Two-electron density-matrix bounds for CH₃Se with C–H1 at 2.2 Å, (9e, 7o)

The model geometry is C3v, with these bond lengths in Å: C–Se 1.94; each C–H 1.09. Angle: H1–C–H2 109°. From there C–H1 is set to 2.2 Å, the pieces moving rigidly. H is the Coulomb Hamiltonian of 9 electrons in the 7 natural orbitals of a ²A′ CASSCF/cc-pVDZ solution, with 17 inner orbitals (12 a′, 5 a″) kept full. This finite model is defined by its integrals in double precision, and its lower bounds say nothing about the continuum.

Orbitals (Cs labels; main atomic weights):
1 (a″): Se 4p
2 (a′): on Se; Se 4s 84%, C 2p 8%
3 (a′): σ(C–Se); Se 4p 50%, C 2p 38%
4 (a′): σ(C–H1); C 2p 41%, Se 4p 33%
5 (a′): nonbonding; H1 1s 61%, Se 4p 38%
6 (a′): σ*(C–H1); C 2p 46%, Se 4p 29%
7 (a′): σ*(C–Se); Se 4p 45%, C 2p 36%

The determinant Φ with occupations |2222100⟩ and unpaired spins up lies at −2439.2230 hartree. E is H's lowest doublet eigenvalue, in millihartree (mEh) from there, and −E will be called the correlation energy. How closely does each positivity condition bound E, and what does it forbid?

Energy bounds are rounded outwards (lower ones down, upper ones up). The gaps and percentages that follow come from the printed numbers, and are rounded down where marked ≥.

⟨H⟩ is linear in the one- and two-electron density matrices (the moments), so its minimum under conditions that every state obeys is a lower bound, here certified in interval arithmetic. The minimizing moments are called the optimum. With annihilators a, occupations n = a†a and their total N, ⟨B†B⟩ ≥ 0 for any linear combination B of monomials aa (D), a†a† (Q) or a†a (G). For aaa (T1) or a†aa (T2), the three-electron terms cancel in ⟨B†B + BB†⟩ ≥ 0. With S_z = S = 1/2, the sum rules are ⟨X(N↑ − 5)⟩ = ⟨X(N↓ − 4)⟩ = ⟨XS₊⟩ = 0 for X = 1 or a†a. They fix 10 ↑↑, 20 ↑↓ and 6 ↓↓ electron pairs, and 1, 6 and 3 hole pairs. The 1,107 distinct moments fill blocks of these sizes.
operators | A′ | A″
D, Q, ΔS_z = 0 | 37 | 12
D, Q, ΔS_z = ±1 | 15 | 6
G, ΔS_z = 0 | 74 | 24
G, ΔS_z = ±1 | 37 | 12
T1, ΔS_z = ±1/2 | 96 | 51
T1, ΔS_z = ±3/2 | 20 | 15
T2, ΔS_z = ±1/2 | 330 | 160
T2, ΔS_z = ±3/2 | 96 | 51

H couples Φ by V = 111 mEh to a function with occupations |2221110⟩ that lies Δ = 284 above it, so those two alone reach about Δ/2 − √(V² + Δ²/4) = −38. Full CI (280 ²A′ functions) gives a state Ψ with the leading weights |2222100⟩ 0.803, |2221110⟩ 0.111, |2220120⟩ 0.055, |2211111⟩ 0.010, |2202102⟩ 0.0095, |2201112⟩ 0.0018 and occupations 1.999, 1.997, 1.958, 1.760, 1.001, 0.243, 0.042. Ψ proves E ≤ −108.481 and is numerically exact, so a lower bound's gap to that is its own slack. Among cheaper upper bounds, CISD (93 functions) gives −102.7, CISDT (204 functions) gives −106.0 and CISDTQ (269 functions) gives −108.481, with excitations counted by orbital occupations.

In the ladder, Pauli caps each spin orbital at one electron. An eigenvalue is the least value of a condition's mean square over B with coefficients of norm 1, and the last column has those below −10⁻⁵ of the next two conditions, at each optimum.
conditions | E ≥ | gap | gap over −E | seconds | eigenvalues
D | −4049 | 3940.519 | 3632% | 0.5 | Q −3.5, G −16
D+Pauli | −2730 | 2621.519 | 2417% | 0.4 | Q −1.0, G −5.9
DQ | −340 | 231.519 | 213% | 0.5 | G −0.78, T1 −0.34
DG | −127.79 | 19.309 | 18% | 0.7 | Q −0.10, T1 −0.081
DQG | −114.71 | 6.229 | 5.7% | 0.8 | T1 −0.0086, T2 −0.014
DQG+T1 | −111.18 | 2.699 | 2.5% | 1.5 | T2 −0.0039
DQG+T2 | −108.780 | 0.299 | 0.28% | 12 | T1 −0.00005
DQG+T1+T2 | −108.778 | 0.297 | 0.27% | 13 | –

D alone lets orbital 2 [on Se] hold 3.86 electrons, and Pauli closes 33% of the D gap.

The D+Pauli optimum violates Q, for example on orbitals 2 [on Se] and 4 [σ(C–H1)]. For B = a†₂↑a†₄↑, B†B = (1−n₂↑)(1−n₄↑) = 1 − n₂↑ − n₄↑ + n₂↑n₄↑ has the rounded mean 0.000 in Ψ, but −0.777 in that optimum. In all, Q closes 91% of the D+Pauli gap. Imposing this inequality alone gives E ≥ −2726, or 0.2% of the gain from Q. All of Q on these 2 orbitals gives E ≥ −2676, or 2.3% of that gain.

The DQ optimum violates G, for example on orbitals 3 [σ(C–Se)], 4 [σ(C–H1)], 6 [σ*(C–H1)] and 7 [σ*(C–Se)]. Take B₁ = a†₆↑a₄↑, B₂ = a†₆↓a₄↓ and B₃ = a†₃↓a₇↓.
rounded mean of | Ψ | DQ
B₁†B₁ = n₄↑(1−n₆↑) = n₄↑ − n₄↑n₆↑ | 0.840 | 0.653
B₂†B₂ = n₄↓(1−n₆↓) = n₄↓ − n₄↓n₆↓ | 0.839 | 0.637
B₃†B₃ = (1−n₃↓)n₇↓ = n₇↓ − n₃↓n₇↓ | 0.019 | 0.132
B₁†B₂ = a†₄↑a₆↑a†₆↓a₄↓ = −a†₄↑a†₆↓a₆↑a₄↓ | −0.015 | 0.005
B₁†B₃ = a†₄↑a₆↑a†₃↓a₇↓ = −a†₃↓a†₄↑a₇↓a₆↑ | −0.053 | −0.336
B₂†B₃ = a†₄↓a₆↓a†₃↓a₇↓ = −a†₃↓a†₄↓a₇↓a₆↓ | −0.033 | −0.319
For B = B₁ + B₂ + 2B₃, the last column gives ⟨B†B⟩ = 0.653 + 0.637 + 4×0.132 + 2×0.005 − 4×0.336 − 4×0.319 = −0.792, against 1.381 in Ψ. In all, G closes 97% of the DQ gap. Imposing this 3×3 block alone gives E ≥ −336, or 1.8% of the gain from G. All of G on these 4 orbitals gives E ≥ −277.3, or 28% of that gain.

The DG optimum violates Q, for example on orbital 1 [Se 4p]. For B = a†₁↑a†₁↓, B†B = (1−n₁↑)(1−n₁↓) = 1 − n₁↑ − n₁↓ + n₁↑n₁↓ has the mean 0.001 in Ψ, but −0.015 in that optimum. In all, Q closes 68% of the DG gap. Imposing this inequality alone gives E ≥ −127.64, or 1.1% of the gain from Q.

The DQG optimum violates T1, for example on orbitals 4 [σ(C–H1)], 6 [σ*(C–H1)] and 7 [σ*(C–Se)]. Take B₁ = a₇↑a₆↓a₆↑ and B₂ = a₇↑a₆↑a₄↓ (braces are anticommutators).
rounded mean of | Ψ | DQG
{B₁†, B₁} = n₆↑n₆↓n₇↑ + (1−n₆↑)(1−n₆↓)(1−n₇↑) = 1 − n₆↑ − n₆↓ − n₇↑ + n₆↑n₆↓ + n₆↑n₇↑ + n₆↓n₇↑ | 0.8055 | 0.8026
{B₂†, B₂} = n₄↓n₆↑n₇↑ + (1−n₄↓)(1−n₆↑)(1−n₇↑) | 0.0222 | 0.0178
{B₁†, B₂} = −[n₆↑n₇↑ − (1−n₆↑)(1−n₇↑)]a†₆↓a₄↓ = (1 − n₆↑ − n₇↑)a†₆↓a₄↓ | 0.1223 | 0.1270
In the last column the cross term's size exceeds the Cauchy–Schwarz limit √(0.8026×0.0178) = 0.1195. For B = B₁ − 6B₂, ⟨B†B + BB†⟩ = 0.8026 + 36×0.0178 − 12×0.1270 = −0.0806, against 0.1371 in Ψ. In all, T1 closes 57% of the DQG gap. Imposing this 2×2 block alone gives E ≥ −114.69, or 0.6% of the gain from T1. All of T1 on these 3 orbitals gives E ≥ −114.64, or 2.0% of that gain.

The DQG optimum violates T2, for example on orbitals 3 [σ(C–Se)], 4 [σ(C–H1)], 6 [σ*(C–H1)] and 7 [σ*(C–Se)]. Take B₁ = a†₆↑a₇↓a₄↓ and B₂ = a†₇↑a₇↓a₃↓.
rounded mean of | Ψ | DQG
{B₁†, B₁} = n₄↓(1−n₆↑)n₇↓ + (1−n₄↓)n₆↑(1−n₇↓) = n₆↑ − n₄↓n₆↑ + n₄↓n₇↓ − n₆↑n₇↓ | 0.1406 | 0.1365
{B₂†, B₂} = n₃↓(1−n₇↑)n₇↓ + (1−n₃↓)n₇↑(1−n₇↓) | 0.0023 | −0.0005
{B₁†, B₂} = −[n₇↓ + (1−n₇↓)]a†₄↓a†₇↑a₆↑a₃↓ = −a†₄↓a†₇↑a₆↑a₃↓ | 0.0136 | 0.0154
The last column's −0.0005 for B₂ is already impossible, and the cross term makes it worse. For B = B₁ − 6B₂, ⟨B†B + BB†⟩ = 0.1365 − 36×0.0005 − 12×0.0154 = −0.0663, against 0.0602 in Ψ. In all, T2 closes 95% of the DQG gap. Imposing this 2×2 block alone gives E ≥ −114.63, or 1.3% of the gain from T2. All of T2 on these 4 orbitals gives E ≥ −112.96, or 30% of that gain.

T2 closes 89% of the DQG+T1 gap. Its eigenvalue −0.0039 at that optimum belongs to B = 0.33 n₄↓a₆↑ − 0.20 a†₃↑a₇↑a₄↑ − 0.20 n₆↓a₆↑ − 0.20 n₁↓a₆↑ − 0.19 a†₃↓a₇↓a₄↑ + …

The optima's moments, here and above, are uncertified. In this selection, n with no arrow counts both spins, and S is an orbital's spin.
rounded mean of | Ψ | DQG+T1+T2 | DQG+T1 | DQG | DQ
n₁ | 1.999 | 1.998 | 1.989 | 1.982 | 1.700
n₂ | 1.997 | 1.997 | 1.995 | 1.994 | 1.980
n₃ | 1.958 | 1.957 | 1.956 | 1.951 | 1.688
n₄ | 1.760 | 1.760 | 1.762 | 1.762 | 1.533
n₅ | 1.001 | 1.001 | 1.006 | 1.008 | 1.240
n₆ | 0.243 | 0.243 | 0.247 | 0.254 | 0.541
n₇ | 0.042 | 0.044 | 0.046 | 0.049 | 0.318
a†₆↑a†₆↓a₄↓a₄↑ | −0.214 | −0.214 | −0.213 | −0.212 | −0.269
a†₇↑a†₇↓a₃↓a₃↑ | −0.111 | −0.112 | −0.113 | −0.120 | −0.274
a†₇↑a†₇↓a₂↓a₂↑ | −0.021 | −0.021 | −0.031 | −0.035 | −0.031
S₅·S₆ | −0.057 | −0.057 | −0.058 | −0.059 | 0.000
S₄·S₅ | −0.055 | −0.055 | −0.055 | −0.059 | −0.026

So −108.778 ≤ E ≤ −108.481. CISD provably holds at least 102.7/114.71 ≥ 89.5% of the correlation energy by DQG, and 102.7/108.778 ≥ 94.4% by DQG+T1+T2.